Ternary alloy on the stacked triangular lattice: how to share the energy among clusters

The infinite stacked triangular lattice consists of the integer points (x, y, z), with metric R² = x² + xy + y² + 2z². Each site holds an atom X, Y or Z. An X or Y has the energy −μ, and a pair of them has V, labelled by its symmetry class and species. Z has no energy.

class | R² | example | pairs per site
1 | 1 | (0,0,0) to (1,0,0) | 3
2 | 2 | (0,0,0) to (0,0,1) | 1

Bound the ground-state energy per site, E₀, for (V₁_XX, V₁_YY, V₁_XY, V₂_XX, V₂_YY, V₂_XY, μ_X, μ_Y) = (5, 3, 2, 1, 3, −3, 3, 13), (4, 2, 1, 2, 3, 2, 11, 9) and (8, 6, 1, 1, 1, −5, 4, 14).

With θ and P the fractions of sites and of ordered pairs that hold those species, the energy per site is E = 3V₁_XX P₁_XX + 3V₁_YY P₁_YY + 6V₁_XY P₁_XY + V₂_XX P₂_XX + V₂_YY P₂_YY + 2V₂_XY P₂_XY − μ_X θ_X − μ_Y θ_Y. If a cluster's energy ε averages to E over its symmetry images, then E₀ ≥ min ε. Equal shares divide each coefficient by the number of such terms in the cluster. Optimized shares, from a linear program, move weight between terms that are congruent under the lattice's symmetries. Consistent marginals also allow differences of congruent products that are not in H, which average to zero too. Every bound is checked exactly on all states. The clusters need not be nested, and a site's letter also stands for its value.

sites | cluster | terms in θ_X, θ_Y, P₁_XX, P₁_YY, P₁_XY, P₂_XX, P₂_YY, P₂_XY | states up to symmetry
4 | a (0,0,0), b (1,0,0), c (0,0,1), d (1,0,1) | 4, 4, 2, 2, 4, 2, 2, 4 | 27
6 | a (0,0,0), b (1,0,0), c (0,1,0), d (0,0,1), e (1,0,1), f (0,1,1) | 6, 6, 6, 6, 12, 3, 3, 6 | 92
8 | a (0,0,0), b (1,0,0), c (0,1,0), d (1,1,0), e (0,0,1), f (1,0,1), g (0,1,1), k (1,1,1) | 8, 8, 10, 10, 20, 4, 4, 8 | 1053

The 4-site cluster can be checked by hand. The table below lists its states up to symmetry, with their sums of the terms in θ_X, θ_Y, P₁_XX, P₁_YY, P₁_XY, P₂_XX, P₂_YY, P₂_XY, and their energies.
For (5, 3, 2, 1, 3, −3, 3, 13), equal shares for (θ_X, θ_Y, P₁_XX, P₁_YY, P₁_XY, P₂_XX, P₂_YY, P₂_XY) are (−3/4, −13/4, 15/2, 9/2, 3, 1/2, 3/2, −3/2), which gives ε₁ ≥ −13/2.
For (4, 2, 1, 2, 3, 2, 11, 9), equal shares are (−11/4, −9/4, 6, 3, 3/2, 1, 3/2, 1), which gives ε₂ ≥ −11/2.
For (8, 6, 1, 1, 1, −5, 4, 14), equal shares are (−1, −7/2, 12, 9, 3/2, 1/2, 1/2, −5/2), which gives ε₃ ≥ −11.

abcd | sums of its terms | 4ε₁ | 4ε₂ | 2ε₃
ZZZZ | 0, 0, 0, 0, 0, 0, 0, 0 | 0 | 0 | 0
ZZZX | 1, 0, 0, 0, 0, 0, 0, 0 | −3 | −11 | −2
ZZZY | 0, 1, 0, 0, 0, 0, 0, 0 | −13 | −9 | −7
ZZXX | 2, 0, 1, 0, 0, 0, 0, 0 | 24 | 2 | 20
ZZXY | 1, 1, 0, 0, 1, 0, 0, 0 | −4 | −14 | −6
ZZYY | 0, 2, 0, 1, 0, 0, 0, 0 | −8 | −6 | 4
ZXZX | 2, 0, 0, 0, 0, 1, 0, 0 | −4 | −18 | −3
ZXZY | 1, 1, 0, 0, 0, 0, 0, 1 | −22 | −16 | −14
ZXXZ | 2, 0, 0, 0, 0, 0, 0, 0 | −6 | −22 | −4
ZXXX | 3, 0, 1, 0, 0, 1, 0, 0 | 23 | −5 | 19
ZXXY | 2, 1, 0, 0, 1, 0, 0, 1 | −13 | −21 | −13
ZXYZ | 1, 1, 0, 0, 0, 0, 0, 0 | −16 | −20 | −9
ZXYX | 2, 1, 0, 0, 1, 1, 0, 0 | −5 | −21 | −7
ZXYY | 1, 2, 0, 1, 0, 0, 0, 1 | −17 | −13 | −3
ZYZY | 0, 2, 0, 0, 0, 0, 1, 0 | −20 | −12 | −13
ZYXX | 2, 1, 1, 0, 0, 0, 0, 1 | 5 | −3 | 8
ZYXY | 1, 2, 0, 0, 1, 0, 1, 0 | −11 | −17 | −12
ZYYZ | 0, 2, 0, 0, 0, 0, 0, 0 | −26 | −18 | −14
ZYYX | 1, 2, 0, 0, 1, 0, 0, 1 | −23 | −19 | −18
ZYYY | 0, 3, 0, 1, 0, 0, 1, 0 | −15 | −9 | −2
XXXX | 4, 0, 2, 0, 0, 2, 0, 0 | 52 | 12 | 42
XXXY | 3, 1, 1, 0, 1, 1, 0, 1 | 16 | −4 | 10
XXYY | 2, 2, 1, 1, 0, 0, 0, 2 | 4 | 4 | 14
XYXY | 2, 2, 0, 0, 2, 1, 1, 0 | 0 | −18 | −10
XYYX | 2, 2, 0, 0, 2, 0, 0, 2 | −20 | −20 | −22
XYYY | 1, 3, 0, 1, 1, 0, 1, 1 | −12 | −10 | −6
YYYY | 0, 4, 0, 2, 0, 0, 2, 0 | −4 | 0 | 10

For (5, 3, 2, 1, 3, −3, 3, 13), take species X where 2x − 2y + 3z ≡ 0 mod 6; species Z for 1, 2; otherwise species Y (6-site cell). Its moments (θ_X, θ_Y, P₁_XX, P₁_YY, P₁_XY, P₂_XX, P₂_YY, P₂_XY) are (1/6, 1/2, 0, 1/6, 1/12, 0, 0, 1/6), so E₀ ≤ −11/2. The table gives a lowest state of each cluster under equal shares, and its lower bounds. Gaps, in brackets, are relative to the ordering energy (a uniformly random configuration’s energy minus this one’s), −14/9 + 11/2 = 71/18. Consistent marginals gain nothing over optimized shares on these clusters. An entry “same” repeats the bound to its left.

sites | lowest state | equal | optimized
4 | ZYYZ | −13/2 (25%) | same
6 | ZXYYYZ | −11/2 | same
8 | XZYXYZZY | −237/40 (11%) | −11/2

So E₀ = −11/2. On 8 sites equal shares pick XZYXYZZY, which, averaged over the cluster's symmetries, gives ⟨bˣ⟩ = 0 but ⟨aˣ⟩ = 1/2 (aˣ is 1 if a holds X, and otherwise 0), although these are congruent.

For (4, 2, 1, 2, 3, 2, 11, 9), take species Y where x − y − z ≡ 0 mod 3; species X for 1; otherwise species Z (3-site cell). Its moments are (1/3, 1/3, 0, 0, 1/6, 0, 0, 1/6), so E₀ ≤ −5. Gaps, in brackets, are relative to the ordering energy, −3 + 5 = 2. Consistent marginals gain nothing over optimized shares on these clusters.

sites | lowest state | equal | optimized
4 | ZXXZ | −11/2 (25%) | same
6 | ZXYXYZ | −5 | same
8 | XZYXXYZX | −111/20 (28%) | −5

So E₀ = −5.

For (8, 6, 1, 1, 1, −5, 4, 14), take species Y where 2x − 2y + 3z ≡ 0, 1 mod 6; species X for 3, 4; otherwise species Z (6-site cell). Its moments are (1/3, 1/3, 0, 0, 1/6, 0, 0, 1/3), so E₀ ≤ −25/3. Gaps, in brackets, are relative to the ordering energy, −14/9 + 25/3 = 61/9. Consistent marginals gain nothing over optimized shares on these clusters.

sites | lowest state | equal | optimized
4 | XYYX | −11 (39%) | same
6 | ZXYZYX | −25/3 | same
8 | XZYXYZXY | −93/10 (14%) | −25/3

So E₀ = −25/3. On 8 sites equal shares pick XZYXYZXY, which gives ⟨bʸcˣ⟩ = 0 but ⟨aʸbˣ⟩ = 1/4.

The linear programs for the two largest clusters took 0.05 s on 6 sites and 0.6 s on 8 sites.